Raising a lower bound with cutting planes, one fixed square at a time: one C=C bond and one C–F σ bond of the molecule C=C=C(F)F with its C2–C3 bond stretched to 1.80 Å

The molecule C₃H₂F₂ (SMILES C=C=C(F)F, with its heavy atoms numbered from the left), with its C2–C3 bond stretched from 1.30 to 1.80 Å. Bond lengths in Å: C3–F5 1.33. We keep 6 electrons in 6 atom-centred combinations of RHF/6-31G orbitals, and freeze the other 32. They are 1 = sp(C3→F5), 2 = sp(F5→C3), 3 = sp(C2→C3), 4 = sp(C3→C2), 5 = p(C2), 6 = p(C3).

Let a_p and b_p remove an up and a down electron from orbital p, and E_pq = a_p†a_q + b_p†b_q. Then H = Σ h_pq E_pq + ½ Σ (pq|rs) (E_pq E_rs − δ_qr E_ps) is defined by these rounded integrals, with h_pq = h_qp and (pq|rs) = (qp|rs) = (rs|pq). Any others are set to zero. That can drop small repulsion integrals, apart from their mean field, which we add to h. With that and the rounding, this H is only a model of the active space. Energies are in millihartree.
h11 = −2790, h22 = −3004, h33 = −2408, h44 = −2833, h55 = −1945, h66 = −2487, h12 = −592, h13 = 13, h14 = −153, h23 = −22, h24 = −38, h34 = −271, h56 = −63
(11|11) = 765, (11|22) = 557, (11|33) = 317, (11|44) = 590, (11|55) = 259, (11|66) = 583, (22|22) = 1158, (22|33) = 237, (22|44) = 368, (22|55) = 212, (22|66) = 396, (33|33) = 761, (33|44) = 441, (33|55) = 572, (33|66) = 336, (44|44) = 780, (44|55) = 333, (44|66) = 589, (55|55) = 567, (55|66) = 278, (66|66) = 590
(12|12) = 17, (13|13) = 3, (14|14) = 49, (16|16) = 58, (24|24) = 5, (25|25) = 2, (26|26) = 2, (34|34) = 9, (35|35) = 72, (36|36) = 2, (45|45) = 2, (46|46) = 81, (56|56) = 4
(11|12) = 42, (11|13) = 17, (11|14) = 21, (11|34) = −15, (11|56) = −15, (22|12) = 6, (22|13) = 14, (22|14) = 28, (22|23) = −5, (22|24) = −42, (22|34) = −9, (22|56) = −17, (33|13) = −22, (33|14) = −4, (33|23) = 4, (33|24) = 9, (33|34) = −5, (33|56) = −5, (44|12) = 4, (44|14) = −11, (44|24) = 21, (44|34) = −2, (44|56) = −5, (55|13) = −15, (55|23) = 2, (55|24) = 5, (55|34) = −8, (55|56) = −8, (66|12) = 14, (66|13) = 8, (66|14) = 5, (66|24) = 9, (66|34) = −8, (66|56) = −10
(12|13) = 2, (12|14) = 6, (13|14) = −2, (13|34) = −2, (14|24) = −7, (15|16) = −3, (15|35) = −2, (15|46) = −2, (16|25) = 2, (16|35) = 5, (16|36) = 2, (16|46) = 35, (26|46) = 2, (34|56) = 4, (35|36) = 4, (35|45) = 3, (35|46) = 17, (36|45) = 2, (36|46) = 3, (45|46) = 4

E₀ is the lowest energy of this finite-basis H for 6 electrons with total spin 0. ⟨H⟩ is linear in the moments γ_pq = ⟨E_pq⟩ and Γ(pq|rs) = ⟨E_pq E_rs⟩ − δ_qr γ_ps, the spin-free one- and two-electron reduced density matrices (RDMs). As H is real, we can take the state to be real, with γ_pq = γ_qp and Γ(pq|rs) = Γ(rs|pq) = Γ(qp|sr). Minimizing ⟨H⟩ over all values of the moments that meet a chosen set of necessary conditions is a semidefinite program, and gives a lower bound (the variational 2-RDM method, or bootstrap).

Our operators are the excitations E_pq, the triplet excitations M_pq = √6 b_p†a_q, the singlet pairs S_pq = b_q a_p + b_p a_q, the triplet pairs T_pq = √6 a_q a_p, the hole pairs S† and T†, and c_p = √2 a_p and c†. The square roots only clear fractions. Averaging a state over all directions of its spin leaves γ and Γ unchanged, so we always do so, for trial states too. Then γ and Γ determine the averages of our operators' products. Normal ordering gives
⟨S_pq†S_rs⟩ = Γ(pr|qs) + Γ(ps|qr)
⟨T_pq†T_rs⟩ = Γ(pr|qs) − Γ(ps|qr)
For holes, add 2δ_pq w_rs + 2δ_rs w_pq − δ_ps w_rq − δ_rq w_ps to each Γ(pq|rs), where w = δ − γ.

The N-representability conditions that we impose are:
- Sum rules, two for the number of electrons and one for the total spin: Σ γ_pp = 6, Σ_r Γ(pq|rr) = 5γ_pq and Σ_r Γ(pr|rq) = −γ_pq.
- Box bounds: 0 ≤ γ_pp ≤ 2, 0 ≤ Γ(pp|qq) ≤ 4, and any other γ is within ±1 and Γ within ±2.
- ⟨A†A⟩ ≥ 0 for each single operator A above.
- The square O†O has ⟨O†O⟩ ≥ 0 for every real combination O of the operators in a chosen basis, so that their moment matrix ⟨A†B⟩ is positive semidefinite. It has a block for each type of operator, and the constant 1 counts as type E. Complete blocks give the P (S, T), Q (S†, T†) and G (E, M) conditions.

This H is small enough to diagonalize, so we do that first. To make a trial state, we take the main kets of the exact lowest state, and optimize and round their amplitudes. This trial state, which we don't normalize, gives an upper bound. In its kets, pq creates the singlet pair a_p†b_q† + a_q†b_p†, and pp creates a_p†b_p†.
ψ = 50|22 34 56⟩ + 40|12 34 56⟩ + 39|22 44 56⟩ + 33|22 33 56⟩ + 33|22 33 66⟩ + 31|22 34 66⟩ + 29|12 44 56⟩ + 29|22 44 55⟩ + 27|12 33 56⟩ + 26|12 33 66⟩ + 23|12 34 66⟩ + 23|12 44 55⟩ + 23|22 34 55⟩ + 22|11 34 56⟩ + 19|12 34 55⟩ + 18|22 44 66⟩ + 16|11 33 56⟩ + 15|11 44 56⟩ + 14|11 33 66⟩ + 13|11 44 55⟩ + 13|12 44 66⟩ + 12|11 34 66⟩ + 12|22 33 55⟩ + 11|11 34 55⟩ + 10|12 33 55⟩ + 8|22 35 46⟩ + 6|11 33 55⟩ + 6|11 44 66⟩ + 6|12 35 46⟩ − 5|22 33 44⟩ − 5|23 44 56⟩ − 4|23 44 66⟩ + 4|24 33 56⟩ + 4|24 33 66⟩ + 3|11 35 46⟩ − 3|12 33 44⟩ − 2|11 23 56⟩ + 2|13 22 56⟩ − 2|13 44 56⟩ − 2|13 44 66⟩ + 2|14 33 56⟩ + 2|14 33 66⟩ − 2|23 44 55⟩ − |11 24 55⟩ + |11 25 46⟩ − |12 55 66⟩ − |15 22 46⟩ + |16 25 34⟩
Its energy is U ≈ −11164.326, and its correlation energy, counted from the determinant of its most occupied natural orbitals, is 105. The orbitals hold 0.66, 1.33, 0.98, 1.02, 0.95 and 1.05 electrons, each rounded separately. By the gap we mean U minus the lower bound, and by a gain or loss a rise or fall of the lower bound. We also solve with complete blocks beforehand, and use that bound and E₀ to judge our progress and decide when to stop.

We start with these operators in the basis:
Complete blocks: E, M, S, T
The bound is then −11179.92.

Instead of enlarging the basis, we now add cutting planes: single conditions ⟨O†O⟩ ≥ 0, in which O has up to 5 terms with fixed coefficients. The most violated cut on a few operators is the lowest eigenvector of their moment matrix at the minimizer. We also try 1 − θ times that matrix plus θ times the trial state's, which favours an O that nearly annihilates ψ. The eigenvectors are scaled and rounded to integers.

If the square averages to −v at the minimizer and to s in ψ, then moving the minimizer a fraction v/(v + s) of the way to ψ satisfies the cut. So its gain has the ceiling gap × v/(v + s). At each step we search all the operators, in the basis or not, for small sets that give a violated cut, and shortlist up to ten by cheap estimates that use ψ. We make their cuts for θ = 0, 0.5, 0.8 and 0.95, and discard any that the minimizer satisfies. We try the rest by solving again, and keep the best. Those that we show or work through are picked afterwards: the winner, and a random sample that favours cuts from the same set. Choices are made before rounding, and ties or very near ties are broken arbitrarily. Gains, losses and computed bounds follow from the rounded gaps, so a very small gain or loss shows as zero. Moments, matrix entries, weights and other diagnostics are each rounded from unrounded values, so they can disagree in the last digits, or show as zero when small. Numbers are computed in floating point unless they are called proved. Proved bounds are rounded outwards, and the windows between them come from the printed numbers, as do percentages. By the minimizer we mean the optimal moments, taken near their analytic centre if they aren't unique.

The dual solution is a certificate: it writes ⟨H⟩ as the bound plus nonnegative terms, such as weighted squares. A term's slack is its value in ψ, so the slacks add up to the gap and show where the bound, or ψ, falls short. In a tight certificate, an operator's square can therefore have a large weight only if the operator nearly annihilates ψ. A certificate's split into squares isn't unique, so squares that we quote in different places can come from different splits.

Step 1. The gap is 15.59. We try 11 cuts, and show 5.
The minimizer has γ11 = 0.677 (0.662 in ψ). For A = T12† and B = T23†,
⟨A†A⟩ = 6 − 3γ11 − 3γ22 + Γ(11|22) − Γ(12|21) = 0.0057
⟨A†B⟩ = 3γ13 + Γ(12|23) − Γ(13|22) = −0.136, ⟨B†B⟩ = 6 − 3γ22 − 3γ33 + Γ(22|33) − Γ(23|32) = 1.00
In ψ, these entries are 0.0184; −0.1216, 1.00.
θ | O | ⟨O†O⟩ | in ψ | ceiling | gain
0 | 7A + B | −0.62 | 0.20 | 11.8 | 0.89
0.95 | 8A + B | −0.81 | 0.23 | 12.1 | 0.88
0.5 | 4 S44† + 4 S66† + 3 S34† + 2 S56† + S22† | −2.4 | 1.0 | 11.0 | 0.92
0.8 | 10 T12† + T14† | −1.2 | 0.25 | 12.9 | 0.92
0.5 | 7 T12† − T24† | −0.69 | 0.076 | 14.0 | 1.22
We keep the square of 7 T12† − T24†. To see why T12† and T24† go together, note that T12†|23 44 56⟩ = −T24†|12 34 56⟩. These kets have amplitudes −5 and 40 in ψ, so they cancel in T12† − 0.12 T24†. Its square averages to 0.0015 in ψ, against 0.018 for T12† alone.

Step 2. The gap is 14.37. We try 15 cuts, and show 7.
Slack in each block or other part of the certificate, leaving out any that rounds to zero: E 8.7, M 3.2, S 1.6, T 0.7, cuts 0.2.
The minimizer has Γ(22|22) = 0.802 (0.822 in ψ). For A = S22† and B = S12†,
⟨A†A⟩ = 4 − 4γ22 + 2Γ(22|22) = 0.29128
⟨A†B⟩ = −2γ12 + 2Γ(12|22) = −0.55501, ⟨B†B⟩ = 2 − γ11 − γ22 + Γ(11|22) + Γ(12|21) = 1.0378
In ψ, these entries are 0.3141; −0.5629, 1.0153.
θ | O | ⟨O†O⟩ | in ψ | ceiling | gain
0 | 11A + 6B | −0.66 | 0.25 | 10.4 | 0.16
0.5 | 9A + 5B | −0.41 | 0.16 | 10.3 | 0.14
0 | 6 S44† + 6 S66† + 4 S34† + 3 S56† + 2 S22† | −6.4 | 3.0 | 9.8 | 1.04
0 | 3 S34† + 2 S33† + 2 S44† | −0.22 | 0.079 | 10.6 | 0.27
0 | 4 S44† + 4 S66† + 3 S34† + 2 S56† | −2.1 | 0.73 | 10.7 | 0.65
0 | 4 S44† + 3 S34† + S66† | −0.24 | 0.85 | 3.2 | 0.05
0 | 10 T34† − 8 T12† + 4 T56† + 2 T24† − T13† | −1.0 | 1.5 | 5.7 | 0.08
We keep the square of 6 S44† + 6 S66† + 4 S34† + 3 S56† + 2 S22†. The operator S34† + S44† puts an electron into the bonding combination of sp(C2→C3) and sp(C3→C2), φ3 + φ4 (where φ_p is orbital p), which already holds 1.95 electrons. So its square averages to only 0.095 in ψ, against 1.2 for S34† alone.

Step 3. The gap is 13.33. We try 18 cuts, and show 4.
Terms with most slack, taking at most one from each block: the square of E46 + 0.66 E61 + 0.64 E64 + 0.6 E36 + … with weight 33 has 1.9; the square of S44† + S66† + 0.67 S34† + 0.5 S56† + … with weight 11 has 0.9; the square of S11 − 0.59 S12 + 0.59 S44 + 0.53 S66 + … with weight 22 has 0.8.
The minimizer has Γ(34|34) = 0.345 (0.359 in ψ; coefficient 9 in ⟨H⟩, counting every term with this moment) and Γ(33|34) = 0.455 (0.461 in ψ; coefficient −10 in ⟨H⟩). For A = S34†, B = S33† and C = S44†,
⟨A†A⟩ = 2 − γ33 − γ44 + Γ(33|44) + Γ(34|43) = 1.205
⟨A†B⟩ = −2γ34 + 2Γ(33|34) = −0.9657, ⟨B†B⟩ = 4 − 4γ33 + 2Γ(33|33) = 0.7976
⟨A†C⟩ = −2γ34 + 2Γ(34|44) = −0.9166, ⟨B†C⟩ = 2Γ(34|34) = 0.6896, ⟨C†C⟩ = 4 − 4γ44 + 2Γ(44|44) = 0.722
In ψ, these entries are 1.189; −0.9677, 0.821; −0.916, 0.7182, 0.738.
θ | O | ⟨O†O⟩ | in ψ | ceiling | gain
0 | 7A + 5B + 4C | −0.81 | 0.29 | 9.8 | 0.12
0.5 | 8A + 5B + 5C | −1.0 | 0.29 | 10.3 | 0.11
0.95 | 9 S22† + 5 S12† | −0.39 | 0.16 | 9.5 | 0.12
0.8 | 10 S34† + 7 S33† + 6 S44† + 3 S55† + 2 S56† | −5.1 | 0.79 | 11.5 | 0.50
We keep the square of 10 S34† + 7 S33† + 6 S44† + 3 S55† + 2 S56†. The operator S44† + S34† puts an electron into the bonding combination of sp(C3→C2) and sp(C2→C3), φ4 + φ3, which already holds 1.95 electrons. So its square averages to only 0.095 in ψ, against 0.74 for S44† alone.

Step 4. The gap is 12.83. We try 16 cuts, and show 7.
The minimizer has Γ(22|22) = 0.802 (0.822 in ψ) and Γ(26|26) = −0.04 (0.00 in ψ; coefficient 2 in ⟨H⟩). For A = S22†, B = S12† and C = S66†,
⟨A†A⟩ = 4 − 4γ22 + 2Γ(22|22) = 0.2923
⟨A†B⟩ = −2γ12 + 2Γ(12|22) = −0.5562, ⟨B†B⟩ = 2 − γ11 − γ22 + Γ(11|22) + Γ(12|21) = 1.0365
⟨A†C⟩ = 2Γ(26|26) = −0.070, ⟨B†C⟩ = 2Γ(16|26) = −0.04, ⟨C†C⟩ = 4 − 4γ66 + 2Γ(66|66) = 0.46
In ψ, these entries are 0.3141; −0.5629, 1.015; 0, 0, 0.45.
θ | O | ⟨O†O⟩ | in ψ | ceiling | gain
0 | 9A + 5B + 2C | −1.9 | 2.0 | 6.3 | 0.10
0.5 | 9A + 5B + C | −1.7 | 0.61 | 9.4 | 0.24
0.8 | 18A + 10B + C | −4.7 | 1.1 | 10.4 | 0.36
0.95 | 9A + 5B | −0.47 | 0.16 | 9.6 | 0.20
0 | 11 S22† + 6 S12† + 2 S55† | −2.5 | 2.9 | 5.9 | 0.06
0.8 | 17 S22† + 9 S12† + 9 S56† + 8 S66† + 7 S55† | −26 | 1.8 | 12.0 | 0.22
0 | 6 S22† + 4 S66† + 3 S12† + 2 S56† | −2.2 | 0.70 | 9.7 | 0.16
We keep the square of 18 S22† + 10 S12† + S66†. The operator S12† + 1.4 S22† puts an electron into the bonding combination of sp(C3→F5) and sp(F5→C3), φ1 + 1.4φ2, which already holds 1.98 electrons. So its square averages to only 0.055 in ψ, against 1.0 for S12† alone.

Step 5. The gap is 12.47. We try 18 cuts, and show 7.
The minimizer has Γ(25|25) = −0.018 (0.000 in ψ; coefficient 2 in ⟨H⟩) and Γ(22|22) = 0.804 (0.822 in ψ). For A = S22†, B = S55†, C = S12†, D = S56† and F = S33†,
⟨A†A⟩ = 4 − 4γ22 + 2Γ(22|22) = 0.2937
⟨A†B⟩ = 2Γ(25|25) = −0.0355, ⟨B†B⟩ = 4 − 4γ55 + 2Γ(55|55) = 0.650
⟨A†C⟩ = −2γ12 + 2Γ(12|22) = −0.55315, ⟨B†C⟩ = 2Γ(15|25) = −0.0105, ⟨C†C⟩ = 2 − γ11 − γ22 + Γ(11|22) + Γ(12|21) = 1.0361
⟨A†D⟩ = 2Γ(25|26) = −0.016, ⟨B†D⟩ = −2γ56 + 2Γ(55|56) = −0.928, ⟨C†D⟩ = Γ(15|26) + Γ(16|25) = 0.026, ⟨D†D⟩ = 2 − γ55 − γ66 + Γ(55|66) + Γ(56|65) = 1.433
⟨A†F⟩ = 2Γ(23|23) = −0.053, ⟨B†F⟩ = 2Γ(35|35) = −0.05, ⟨C†F⟩ = 2Γ(13|23) = 0.01, ⟨D†F⟩ = 2Γ(35|36) = −0.02, ⟨F†F⟩ = 4 − 4γ33 + 2Γ(33|33) = 0.80
In ψ, these entries are 0.3141; 0, 0.6635; −0.5629, 0, 1.0153; 0, −0.942, 0, 1.43; 0.0003, −0.029, 0.00, −0.027, 0.82.
θ | O | ⟨O†O⟩ | in ψ | ceiling | gain
0 | 8A + 5B + 4C + 3D + F | −2.7 | 1.9 | 7.3 | 0.05
0.5 | 13A + 7C + 6B + 4D + F | −6.3 | 2.2 | 9.2 | 0.06
0.8 | 26A + 14C + 6B + 4D + F | −15 | 3.4 | 10.2 | 0.08
0.95 | 38A + 21C + 2B + D | −7.9 | 3.2 | 8.9 | 0.09
0.5 | 22 S22† + 12 S12† + S33† | −2.1 | 1.9 | 6.5 | 0.07
0.8 | 38 S22† + 21 S12† + S44† | −4.8 | 3.6 | 7.1 | 0.08
0.5 | 9 S22† + 5 S12† + 3 S55† + 2 S56† | −1.9 | 0.55 | 9.7 | 0.05
We keep the square of 38 S22† + 21 S12† + 2 S55† + S56†. The operator S22† + 0.7 S12† puts an electron into the bonding combination of sp(F5→C3) and sp(C3→F5), φ2 + 0.7φ1, which already holds 1.98 electrons. So its square averages to only 0.024 in ψ, against 0.31 for S22† alone.

Step 6. The gap is 12.38. We try 18 cuts, and show 6.
The minimizer has Γ(22|22) = 0.805 (0.822 in ψ). For A = S22†, B = S12† and C = S33†,
⟨A†A⟩ = 4 − 4γ22 + 2Γ(22|22) = 0.29367
⟨A†B⟩ = −2γ12 + 2Γ(12|22) = −0.55267, ⟨B†B⟩ = 2 − γ11 − γ22 + Γ(11|22) + Γ(12|21) = 1.0362
⟨A†C⟩ = 2Γ(23|23) = −0.0551, ⟨B†C⟩ = 2Γ(13|23) = 0.0067, ⟨C†C⟩ = 4 − 4γ33 + 2Γ(33|33) = 0.805
In ψ, these entries are 0.31408; −0.56288, 1.0153; 0.0003, 0.000, 0.82.
θ | O | ⟨O†O⟩ | in ψ | ceiling | gain
0 | 13A + 7B + C | −0.72 | 1.2 | 4.6 | 0.03
0.5 | 22A + 12B + C | −1.9 | 1.9 | 6.2 | 0.06
0.8 | 20A + 11B | −0.33 | 0.82 | 3.6 | 0.01
0.95 | 9A + 5B | −0.048 | 0.16 | 2.86 | 0.01
0 | 4 S22† + 3 S34† + 2 S12† + 2 S33† + 2 S44† | −0.87 | 0.14 | 10.7 | 0.24
0.95 | 34 S22† + 19 S12† + 3 S44† + 2 S34† | −5.6 | 2.6 | 8.5 | 0.10
We keep the square of 4 S22† + 3 S34† + 2 S12† + 2 S33† + 2 S44†. The operator S33† + S34† puts an electron into the bonding combination of sp(C2→C3) and sp(C3→C2), φ3 + φ4, which already holds 1.95 electrons. So its square averages to only 0.075 in ψ, against 0.82 for S33† alone.

With 6 cuts, the bound is −11176.47 and the gap is 12.14. We stop here, because the gap meets our target of 12.29. We did try 14 more cuts, which would have gained up to 0.08, but we leave them out. These are the cuts' weights in the final certificate, and what each is now worth:
step | gain when added | weight now | loss if removed now
1 | 1.22 | 2.9 | 0.72
2 | 1.04 | 0.15 | 0.22
3 | 0.50 | 0.19 | 0.63
4 | 0.36 | 0.13 | 0.21
5 | 0.09 | 0.023 | 0.10
6 | 0.24 | 0.52 | 0.24
Putting the cuts' terms into the basis instead (10 more operators), so that the solver can choose the coefficients, leaves a gap of 11.45.

For comparison, we can always take the most violated cut that we find, with θ = 0. To offset the factors √6, we divide the violations in blocks M, T and T† by 3 before comparing them. That gives these cuts and gaps: 4 S44† + 4 S66† + 3 S34† + 2 S56† + S22† → 14.67; 7 S34† + 5 S33† + 5 S55† + 4 S44† + 3 S56† → 14.26; 7 S22† + 4 S56† + 4 S66† + 3 S12† + 3 S55† → 14.04; 4 S22† + 3 S34† + 2 S12† + 2 S33† + 2 S44† → 13.60; 3 S34† + 2 S33† + 2 S44† + 2 S66† + S56† → 13.51; 10 S12† + 8 S11† + 4 S66† − 3 S55† + 2 S14† → 13.43. After as many cuts, the search above had 12.14.

Completing every block, which gives all of P, Q and G, would leave a gap of 10.55. Adding the T1 and T2 conditions as well, ⟨O†O + OO†⟩ ≥ 0 for every cubic O, would leave 3.66.

The sum-of-squares certificate for the conditions that we chose, rounded to rational numbers and verified in exact arithmetic, proves E₀ ≥ −11176.47.

With the trial state, we have proved −11176.47 ≤ E₀ ≤ −11164.32, a window of 12.15, or 12% of ψ's correlation energy. Our earlier diagonalization gave E₀ ≈ −11167.54, so the lower bound is off by 8.93 and the upper by 3.22.